Band minimum with Rashba spin–orbit coupling and a Zeeman term, in a hexagonal lattice with plane group p3

A spin-½ particle in the infinite plane has H = p² + 0.3 p₁σy − 0.3 p₂σx + 0.05 σz + V, where p₁ and p₂ are the components of −i∇ along ∇x and across it (on the side of ∇y), and

V = 0.5 C₁ − 0.5 C₂ − 0.5 C₃
C₁ = sin(2x − y) − sin(x − 2y) − sin(x + y)
C₂ = cos 2x + cos 2y + cos(2x − 2y)
C₃ = sin 2x − sin 2y − sin(2x − 2y)

The coordinates are the phases bᵢ·r of the cell's reciprocal basis, so ∇² = ∂x² + ∂x∂y + ∂y², with energies in units of ħ²b₁²/2m. Reciprocal vectors G = (h, j) have integer entries, and |G|² = h² + hj + j². Bound its least energy E₁ over all Bloch vectors.

Bounds are rounded outwards (lower ones down, upper ones up), and squared distances and the terms in a sum's upper bound are rounded up. Percentages come from the printed numbers.

Term by term V ≥ −(0.5×3 + 0.5×3 + 0.5×3) = −4.5, and subdividing the cell proves V ≥ v = −1.97. First bound E₀, the least energy of p² + V, whose eigenfunction is positive and so fully symmetric.

function | t = p² | mean square
f₁ = 1 | 0 | 1
f₂ = sin(2x − y) − sin(x − 2y) − sin(x + y) | 3 | 3/2
f₃ = cos 2x + cos 2y + cos(2x − 2y) | 4 | 3/2
f₄ = sin 2x − sin 2y − sin(2x − 2y) | 4 | 3/2

C₁f₁ = f₂
C₂f₁ = f₃
C₃f₁ = f₄
Vf₁ = 0.5 f₂ − 0.5 f₃ − 0.5 f₄

So f₁ has energy θ = 0, and squared couplings (after normalization) w₂ = 0.5²×(3/2) = 0.375, w₃ = 0.5²×(3/2) = 0.375 and w₄ = 0.5²×(3/2) = 0.375. Orthogonal to f₁, p² + V ≥ t + v ≥ 1 − 1.97 = −0.97. By the Schur complement, any E below −0.97 with Σ w/(t + v − E) ≤ θ − E is a lower bound. At E = −0.971 the sum is 0.375/2.001 + 0.75/3.001 ≤ 0.1875 + 0.2500 = 0.4375, and θ − E = 0.971, so E₀ ≥ −0.971. V averages 0 in f₂, so f₁ + u f₂ has energy (1.5 u + 4.5 u²)/(1 + 1.5 u²), and u = −0.16 gives E₀ ≤ −0.120. More functions give −0.28385 ≤ E₀ ≤ −0.28384.

Without V the least energy is min [p² − √(0.09 p² + 0.0025)] = −0.05, so E₁ ≥ −2.0200. Multiplying the minimizing spinor plane wave by that eigenfunction gives E₁ ≤ E₀ − 0.05 ≤ −0.3338. Completing squares, H = (p₁ + 0.15σy)² + (p₂ − 0.15σx)² − 0.045 + 0.05σz + V. A gauge field, even a matrix one, can't bring the kinetic energy below that of the spinor's modulus, so this diamagnetic inequality gives E₁ ≥ E₀ − 0.045 − 0.05 ≥ −0.3789. Or give a share s of p² to the spin terms and the rest to V, and add the two parts' least energies. These rows include the best of s = 0.1, 0.2, …, 0.9:

s | spin part ≥ | lattice part ≥ | E₁ ≥
0.2 | −0.1181 | −0.3454 | −0.4635
0.4 | −0.0674 | −0.4401 | −0.5075

V's symmetries, with the spin turned to match, leave 1/3 of the zone, a polygon with corners Γ = (0, 0), M′ = (1/2, −1/2), M = (0, 1/2), K′ = (2/3, −1/3) and K = (1/3, 1/3). Keep 218 spinor waves, and use H ≥ p² − 0.3 |p| − 2.02 on the rest, with |p| ≥ |G| − max |k|, in a Schur complement at energy 0.4, to get a lower matrix. Cut the domain into cells, and let μ be the lower matrix's least eigenvalue at k, which is at most the lowest band there. For any point c, μ − |k − c|² is concave in k, so its least value at the corners bounds the whole cell. With rounded entries, eight triangles give E₁ ≥ −0.3571:

corners | μ there | c | squared distance to c | least difference
Γ, (0, 1/4), (1/6, 1/6) | −0.3402, −0.3185, −0.3089 | (0.04, 0.06) | 0.0076, 0.0301, 0.0410 | −0.3499
Γ, (1/3, −1/6), (1/6, 1/6) | −0.3402, −0.3089, −0.3089 | (0.1, 0) | 0.0100, 0.0434, 0.0434 | −0.3523
Γ, M′, (1/3, −1/6) | −0.3402, −0.2198, −0.3089 | (0.13, −0.13) | 0.0169, 0.1369, 0.0353 | −0.3571
(0, 1/4), M, (1/6, 1/6) | −0.3185, −0.2198, −0.3089 | (0.04, 0.23) | 0.0012, 0.0637, 0.0121 | −0.3210
(1/6, 1/6), M, K | −0.3089, −0.2198, −0.1718 | (1/6, 1/6) | 0, 0.0834, 0.0834 | −0.3089
(1/6, 1/6), (1/3, −1/6), K | −0.3089, −0.3089, −0.1718 | (0.25, 0) | 0.0209, 0.0209, 0.1459 | −0.3298
(1/3, −1/6), M′, K′ | −0.3089, −0.2198, −0.1743 | (1/3, −1/6) | 0, 0.0834, 0.0834 | −0.3089
(1/3, −1/6), K′, K | −0.3089, −0.1743, −0.1718 | (0.33, −0.05) | 0.0133, 0.0983, 0.1483 | −0.3222

Ritz's value at Γ gives E₁ ≤ −0.340151. The slack is the distance to the best upper bound, as a share of E₀ − E₁ ≈ 0.0563. Now bisect the worst cell repeatedly, each half keeping its parent's bound if that is better. Here the corner values and distances aren't rounded.

method | E₁ ≥ | slack | time
diamagnetic | −0.3789 | 69% | –
sharing, s = 0.2 | −0.4635 | 219% | –
three triangles | −0.3678 | 49% | 0.2 s
eight triangles | −0.3570 | 30% | 0.6 s
30 triangles | −0.34056 | 0.73% | 2.3 s
120 triangles | −0.340153 | 0.0036% | 10 s

So −0.340153 ≤ E₁ ≤ −0.340151. The spin terms gain between 1.12 and 1.13 times what they do without V. At other couplings:

spin–orbit terms times | E₀ − E₁ | without V | a near-best k
0.5 | [0.0515, 0.0516] | 0.0500 | (0, 0)
1 | [0.0563, 0.0564] | 0.0500 | (0, 0)
1.5 | [0.0725, 0.0729] | 0.0630 | (0.19, −0.19)